Boundary terms in a cluster bound for the Hubbard model on the ladder with unequal legs at n = 1

Spin-½ electrons move on an infinite one-dimensional lattice with sites A and B in each cell. Each cell's bonds, with the far end's cell offset in brackets, are of three types:
  α (one leg): A–A(1), with t = 1
  β (the other leg): B–B(1), with t = 0.5
  γ (rungs): A–B, with t = 0.25
Each site has three bonds.

  H = −Σ_bonds t T_ij + Σ_sites (U/2) q_i²,

with T_ij = Σ_σ (c†_iσ c_jσ + h.c.) and q_i = n_i − 1. Here U = 16. There is n = 1 electron per site, and e is the ground-state energy per site.

Take the cluster A0 B0 A1 B1 A2, with sites numbered 1 to 5 in that order. Sites are named by position, so B1 is site B of cell 1. Which equalities between the means of equivalent operators raise its lower bound on e most, starting from equal weights?

Bounds are rounded outwards (lower ones down, upper ones up). Gaps and percentages come from the printed numbers.

Averaging a ground state over the lattice's symmetries keeps its energy and gives equivalent terms equal means. So if a cluster operator h has the same total coefficient, for each type of term, as one cell of H, then 2e = ⟨h⟩, which is at least the lowest level λ of h over all sectors of particle number and Sᶻ. Particle–hole symmetry makes a chemical potential unnecessary. A cluster's means refer to the lowest state of h, or to a mixture if there are several. The cluster has the bonds α 13 35, β 24, γ 12 34. Equal weights give
  h = −0.5(T_13 + T_24 + T_35) − 0.125(T_12 + T_34) + (8/3)(q_1² + q_3² + q_5²) + 4(q_2² + q_4²),
and e ≥ −0.1998. The largest sector has 100 states. Some of the means that should agree are (uncertified)
  q_1² 0.024, q_3² 0.047, q_5² 0.024.

Upper bounds come from trial states. Uncorrelated sites, filled at random so as to minimize just the on-site terms, have energy 0. A Hartree–Fock state in a doubled cell (local spins up to 0.50, hardly any net spin) gives e ≤ −0.0817. Matrix-product states of bond dimension 16, 40 and 100 give e ≤ −0.1054, −0.1087 and −0.1091. A gap is the distance from a lower bound to −0.1091, relative to the energy 0.1091 gained over the uncorrelated sites.

If operators F and G are equivalent in the lattice, a multiple of F − G may be added to h, and the best one forces ⟨F⟩ = ⟨G⟩. We write S_i for the spin at i, X_ij = Σ_σ (c†_iσ c_jσ + h.c.)(n_i,−σ − ½) and Y_ij = Σ_σ (c†_iσ c_jσ + h.c.)(n_i,−σ − n_j,−σ)². For the five types of operator whose means disagree most, among simple ones on up to three orbitals, imposing just the most violated relation gives
  q_3² − q_5², with mean 0.023: e ≥ −0.1814;
  q_1² S_2·S_4 − q_3² S_2·S_4, with mean 0.017: e ≥ −0.1817;
  q_3² T_24 − q_1² T_24, with mean 0.011: e ≥ −0.1977;
  S_3·S_4 − S_1·S_2, with mean 0.008: e ≥ −0.1998;
  S_1·S_4 − S_2·S_3, with mean 0.008: e ≥ −0.1998.
Each step below makes such trials and keeps the best, reoptimizing all coefficients. An arrow is a translation, and ~ another symmetry.
step | F | G | their sites | ⟨F⟩, ⟨G⟩ before | both after | lower bound | its rise as a share of the starting gap
1 | q_3² | q_5² | A1 → A2 | 0.047, 0.024 | 0.037 | −0.1814 | 20%
2 | q_3² | q_1² | A1 → A0 | 0.037, 0.011 | 0.027 | −0.1667 | 16%
3 | Y_12 | Y_34 | A0 B0 → A1 B1 | 0.059, 0.022 | 0.032 | −0.1662 | 0.6%
4 | X_14 | X_54 | A0 B1 ~ A2 B1 | 0.005, −0.002 | 0.002 | −0.1662 | 0%
5 | Y_35 | Y_13 | A1 A2 → A0 A1 | 0.396, 0.391 | 0.394 | −0.1661 | 0.1%

At step 2 the largest mismatch, 0.330 between Y_35 and Y_13, would have gained 0.0056, against 0.0147 for the one kept. Steps 3, 4 and 5 bring in operators that h did not contain. Rounded to three decimals, the final certificate adds to h
  2.465(q_3² − q_5²) + 2.076(q_3² − q_1²) + 0.048(Y_12 − Y_34) + 0.034(X_14 − X_54) + 0.009(Y_35 − Y_13).
With 0, 1, 2, … electrons the lowest levels are about 16.00, 8.71, 4.21, 0.59, −0.11, −0.332, −0.11, 0.59, 4.21, 8.71, 16.00. The proved minimum gives e ≥ −0.3322/2 = −0.1661.

Optimizing the weights of H's terms imposes 5 relations and gives −0.1662. Whole families, with P_ij = c†_i↑ c†_i↓ c_j↓ c_j↑ + h.c., S_ij = ½ c†_i σ c_j + h.c. (σ being the Pauli matrices) and R_kij = c†_k↑ c†_k↓ (c_i↓ c_j↑ + c_j↓ c_i↑) + h.c., add to that:
family | more relations | lower bound | share of that gap closed
+ X_ij | 5 | −0.1658 | 0.7%
+ q_k² T_ij | 7 | −0.1661 | 0.2%
+ S_k·S_ij | 4 | −0.1661 | 0.2%
+ the families on up to two orbitals together | 23 | −0.1655 | 1.2%
+ the families on up to three orbitals together | 53 | −0.1649 | 2.3%
The single families' largest mismatches at the optimized weights are X_32 0.005 against X_54 −0.003; q_5² T_34 0.002 against q_3² T_12 −0.00005; S_1·S_23 0.002 against S_3·S_45 −0.007.
The families q_k² S_i·S_j, q_i q_j, P_ij, Y_ij, q_i² q_j², S_i·S_j, q_k T_ij and R_kij, with 37 relations in all, gain next to nothing alone and have no row. The last row took 3 s from a warm start, and the five chosen relations reach 97% of its gain over their starting point.

The gap 0.0558 of the best bound splits among the terms of H by the difference of their uncertified means:
term | coefficient per site | mean in the bound | in the best trial state | part of the gap
q_i² on A | 4 | 0.0270 | 0.0210 | −0.024
q_i² on B | 4 | 0.0150 | 0.0056 | −0.038
T_ij on α bonds | −0.5 | 0.4203 | 0.3352 | 0.043
T_ij on β bonds | −0.25 | 0.4848 | 0.1705 | 0.079
T_ij on γ bonds | −0.125 | 0.0117 | 0.0419 | −0.004

Result: −0.1649 ≤ e ≤ −0.1091, a gap of 51%. The lower bound comes from adding the families on up to three orbitals together, by a separate certificate that is not shown. The best mean-field energy found, −0.0817, is too high by 0.0274 to 0.0832.